The N1–C2 π bond order in biuret from energy bounds alone

Biuret, C₂H₅N₃O₂, has the SMILES NC(=O)NC(N)=O, whose order numbers its heavy atoms. It is held planar, with these (y, z) in Å: N1 (−0.80, 2.09), C2 (0.04, 1.01), O3 (1.26, 1.13), N4 (−0.62, −0.22), C5 (−0.07, −1.52), N6 (1.28, −1.58), O7 (−0.83, −2.48), H on N1 (−1.80, 2.04), H on N1 (−0.36, 3.00), H on N6 (1.71, −2.49), H on N6 (1.83, −0.72). The other hydrogens lie on the outer bisectors, with N–H = 1.01 Å. Ĥ is the Coulomb Hamiltonian of 10 π electrons (44 more are frozen) in 7 orbitals: π₁² π₂² π₃² π₄² π₅² of Hartree–Fock (RHF) in cc-pVDZ, and the 2 virtual π combinations closest to the STO-3G space. Its rounded integrals define a finite-basis problem, not the continuum one. Energies are in mEh, with totals counted from E(RHF) = −391.821 Eh. The Fock levels are π₁ −641, π₂ −571 (24% on C5), π₃ −439 (54% on N1), π₄ −432 (57% on N4), π₅ −405 (49% on N6), π₆ 252 (40% on C2) and π₇ 343 (38% on C5). Percentages are uncertified weights of orbitals on atoms and, below, of vectors in excitations i → a of the RHF determinant (only the largest are listed).

ψ is the lowest of 196 ¹A′ states (in Cs), and A is the N1–C2 π bond order, ½(u†v + v†u) summed over spin, for their atomic p_x orbitals u and v. Operators are projected on these states. Atomic orbitals are the valence STO-3G functions, projected on the active orbitals and Löwdin-orthogonalized. Enclose ⟨A⟩ in ψ from the concavity of the lowest energy of Ĥ + λA, using a sharp floor under the second level and these trial states, found anew at each λ in fixed orbitals: Ritz vectors in the Hartree–Fock determinant's Krylov spaces. Bounds are rounded outwards. Widths are taken from the printed bounds; other table entries, intermediate steps and diagnostics use unrounded values.

As exceptions, the worked example's bounds on ⟨A⟩, its δ, each λ* and ratios quoted in the text come from the printed numbers. The Ritz bound U is rounded up, and Temple's L down.

Shell by shell, RHF gives 2×0.1629 (π₁) + 2×0.1257 (π₂) − 2×0.0487 (π₃) + 2×0.0009 (π₄) − 2×0.0008 (π₅) ≈ 0.480. A's spectrum lies between A₋ = −1 and A₊ = 1. With ψ as a trial state, the lowest ¹A′ level of Ĥ + λ(A − 0.48) obeys E₀(λ) ≤ E₀(0) + λ(⟨A⟩ − 0.48). So ⟨A⟩ is enclosed by a Ritz bound U ≥ E₀(0) and Temple's L = E − σ²/(β − E) ≤ E₀(±λ), where E and σ are a trial state's mean energy and spread. β is the second level (at λ = 0, 80% π₄ → π₆) rounded down, and is proved by an untimed Cholesky factorization after lifting the lowest state. λ is in mEh.

Krylov 4 (4 functions) has U = −34.132. At λ = 20, L = −34.5956 − 14.342²/(360 + 34.5956) ≈ −35.117, so ⟨A⟩ ≥ 0.48 + (−35.117 + 34.132)/20 ≈ 0.430. At λ = −50, L = −34.5110 − 12.861²/(370 + 34.5110) ≈ −34.920, so ⟨A⟩ ≤ 0.48 + (−34.132 + 34.920)/50 ≈ 0.496.
λ | E | σ | β | L | ⟨A⟩
−200 | −46.809 | 17.8 | 374 | −47.564 | ≤ 0.548
−100 | −36.886 | 14.0 | 373 | −37.362 | ≤ 0.513
−50 | −34.511 | 12.9 | 370 | −34.920 | ≤ 0.496
−20 | −34.030 | 12.9 | 366 | −34.448 | ≤ 0.496
−10 | −34.037 | 13.1 | 365 | −34.471 | ≤ 0.514
0 | −34.133 | 13.4 | 364 | −34.587 | –
5 | −34.214 | 13.6 | 363 | −34.683 | ≥ 0.369
10 | −34.318 | 13.8 | 362 | −34.802 | ≥ 0.413
20 | −34.596 | 14.3 | 360 | −35.117 | ≥ 0.430
50 | −36.009 | 16.3 | 355 | −36.687 | ≥ 0.428
100 | −40.470 | 20.4 | 342 | −41.558 | ≥ 0.405

Summed over excited states, the uncertified curvature −E₀″(0) is χ = 2×0.401²/428 (67% π₃ → π₆) + 2×0.135²/544 (49% π₃ → π₇) + … ≈ 0.000923. If the uncertainty δ = U − L(0) = 0.455 and χ stayed constant, ±λ would give a width of 2δ/λ + χλ, which is least, 0.058, at λ* = √(0.910/0.000923) ≈ 31. Of the actual 0.066, rounding aside, about 49% comes from curvature, 35% from the errors of L and the rest from the error of U. Upper bounds E cannot replace L: doing so at λ = ±1 would claim [0.46556, 0.46646], and miss the true 0.46502.

For each trial space, trying round λ in a range set by λ*, the excitation gap and A's spread, and with the width in units of 0.0151, the distance from RHF's 0.4801 to the uncertified true 0.4650:
trial | dimension | ms each | δ | λ* | best λ tried | lower | upper | width
RHF | 1 | <0.1 | 110 | 490 | 200, −500 | −0.4 | A₊ | 93
Krylov 2 | 2 | 0.2 | 6.3 | 120 | ±100 | 0.33 | 0.58 | 17
Krylov 4 | 4 | 0.3 | 0.46 | 31 | 20, −50 | 0.430 | 0.496 | 4.4
Krylov 6 | 6 | 0.4 | 0.012 | 5.1 | ±5 | 0.4601 | 0.4698 | 0.64
Krylov 8 | 8 | 0.5 | 0.00080 | 1.3 | ±1 | 0.4637 | 0.4663 | 0.17

From Krylov 4 to Krylov 8, δ shrinks 580-fold and the width 25-fold. The RHF value, 0.48013, is first excluded by Krylov 6, and Krylov 8 proves that correlation in this space lowers ⟨A⟩ by 0.0138 to 0.0165. Of the uncertified shift, −0.0151, changes of occupation (chiefly π₂ −0.017, π₃ −0.013, π₅ −0.017, π₆ +0.035 and π₇ +0.028) supply −0.0113. The other −0.0038 is off-diagonal, A_pq times the density matrix, with its largest terms from π₃–π₆ (2×0.240×(−0.0247) ≈ −0.012), π₂–π₆ (2×0.0701×0.0415 ≈ 0.0058) and π₃–π₇ (2×0.179×(−0.0113) ≈ −0.0040).

Varying C2–O3 (moving its two sides rigidly), with new orbitals, Krylov 8 gives:
C2–O3 | RHF value | β − U | δ | λ | lower | upper
1.10 Å | 0.439 | 423 | 0.00088 | ±2 | 0.4255 | 0.4282
1.23 Å | 0.48 | 398 | 0.00080 | ±1 | 0.4637 | 0.4663
1.40 Å | 0.538 | 341 | 0.0016 | ±2 | 0.5220 | 0.5256
1.50 Å | 0.57 | 320 | 0.0017 | ±2 | 0.5588 | 0.5625

So ⟨A⟩ rises at each step from 1.10 Å to 1.50 Å.